The Neumann gap of a polyomino of 21 squares

· · · A · · · · ·
· · · B C · · · ·
· · D E · · F G H
· · · I J K L · ·
M N O P · · Q R ·
S T · · · · · U ·

With ∂ψ/∂n = 0 on the boundary of these 21 unit squares, the continuum −∇² has λ₁ = 0. Bound λ₂. How good are the upper bounds from its area and moments?

Bounds are rounded outwards (lower ones down, upper ones up). Widths and ratios come from the printed bounds.

Let m be the mean of ψ on a square. Over adjacent pairs, Σ(m − m′)² ≤ ∫|∇ψ|², and the variance within the squares is at most ∫|∇ψ|²/π². Adding the variances between and within them gives 1/λ₂ ≤ 1/a + 1/π², where a is the gap of the squares' graph Laplacian.

Dropping ST leaves a tree. Join every pair of squares by its path. By Cauchy–Schwarz, 21/a is at most the largest total length of the paths through one link.

link | smaller side | sizes | each side's summed distances to it | total length
IJ | FGHJKLQRU | 9, 12 | 27, 30 | 9×12 + 12×27 + 9×30 = 702
JK | FGHKLQRU | 8, 13 | 19, 42 | 8×13 + 13×19 + 8×42 = 687
KL | FGHLQRU | 7, 14 | 12, 55 | 7×14 + 14×12 + 7×55 = 651
IP | MNOPST | 6, 15 | 13, 47 | 6×15 + 15×13 + 6×47 = 567
OP | MNOST | 5, 16 | 8, 62 | 5×16 + 16×8 + 5×62 = 518
EI | ABCDE | 5, 16 | 6, 55 | 5×16 + 16×6 + 5×55 = 451
NO | MNST | 4, 17 | 4, 78 | 4×17 + 17×4 + 4×78 = 448
FL | FGH | 3, 18 | 3, 75 | 3×18 + 18×3 + 3×75 = 333
LQ | QRU | 3, 18 | 3, 75 | 3×18 + 18×3 + 3×75 = 333
BE | ABC | 3, 18 | 2, 72 | 3×18 + 18×2 + 3×72 = 306
MN | MS | 2, 19 | 1, 96 | 2×19 + 19×1 + 2×96 = 249
FG | GH | 2, 19 | 1, 93 | 2×19 + 19×1 + 2×93 = 243
QR | RU | 2, 19 | 1, 93 | 2×19 + 19×1 + 2×93 = 243
MS | S | 1, 20 | 0, 115 | 20 + 115 = 135
GH | H | 1, 20 | 0, 112 | 20 + 112 = 132
RU | U | 1, 20 | 0, 112 | 20 + 112 = 132
NT | T | 1, 20 | 0, 98 | 20 + 98 = 118
AB | A | 1, 20 | 0, 91 | 20 + 91 = 111
BC | C | 1, 20 | 0, 91 | 20 + 91 = 111
DE | D | 1, 20 | 0, 76 | 20 + 76 = 96

So a ≥ 7/234 and λ₂ ≥ 0.0298. The full Laplacian has the diagonal (1, 3, 1, 1, 3, 2, 2, 1, 3, 2, 2, 3, 2, 3, 2, 2, 2, 2, 2, 2, 1). With 0.0481 taken off it, the pivots are 0.952, 1.90, 0.426, 0.952, 0.726, 1.95, 1.44, 0.257, 1.57, 1.32, 1.19, 0.926, 1.95, 2.44, 1.54, −0.0096, 20.7, 1.90, 1.34, 0.490, 0.00048. Only P's is negative, so a > 0.0481 and λ₂ ≥ 0.0478. From above, try a bilinear ψ with these corner values:

  ·   ·   · −10 −10   ·   ·   ·   ·   ·
  ·   ·   · −10 −10  −9   ·   ·   ·   ·
  ·   ·  −8  −8  −9 −10  20  21  23  24
  ·   ·  −8  −8  −5   6  17  20  23  24
−22 −21 −17 −11  −5   6  17  20  22   ·
−22 −21 −19 −12 −10   ·  20  21  22   ·
−22 −21 −21   ·   ·   ·   ·  23  22   ·

Summed from A to U, ∫|∇ψ|² = (0 + 16 + 4 + 0 + 46 + 52 + 40 + 6 + 144 + 726 + 726 + 54 + 6 + 64 + 268 + 166 + 52 + 16 + 6 + 16 + 10)/6 = 403, ∫ψ² = (3600 + 3088 + 3250 + 2304 + 2044 + 13714 + 17050 + 19884 + 1962 + 372 + 5124 + 12348 + 16644 + 13720 + 7966 + 3328 + 13714 + 16264 + 16644 + 15136 + 17428)/36 = 17132/3 and ∫ψ = −3/4. Without its mean, ψ gives λ₂ ≤ 0.0706. On triangles of diameter h, Crouzeix–Raviart elements with Liu's correction, and conforming linear ones, give these lower and upper bounds:

h | edges | lower | upper | width/upper | time
1 | 147 | 0.0557 | 0.0704 | 21% | 10 ms
1/2 | 546 | 0.0591 | 0.0652 | 9.4% | 20 ms
1/4 | 2100 | 0.0607 | 0.0632 | 4.0% | 50 ms
1/8 | 8232 | 0.06145 | 0.06241 | 1.5% | 0.4 s (also bounding λ₃ to λ₆)

From the picture's lower left corner, the centroid is (61/14, 5/2), the variances of x and y are 1123/196 and 167/84, and their covariance is 2/3. So 4x + y, less its mean, gives λ₂ ≤ 0.172, which is 2.8 times the table's 0.06241. The disc of equal area (Szegő–Weinberger) gives 1.8412²π/21 ≤ 0.508, or 8.1 times.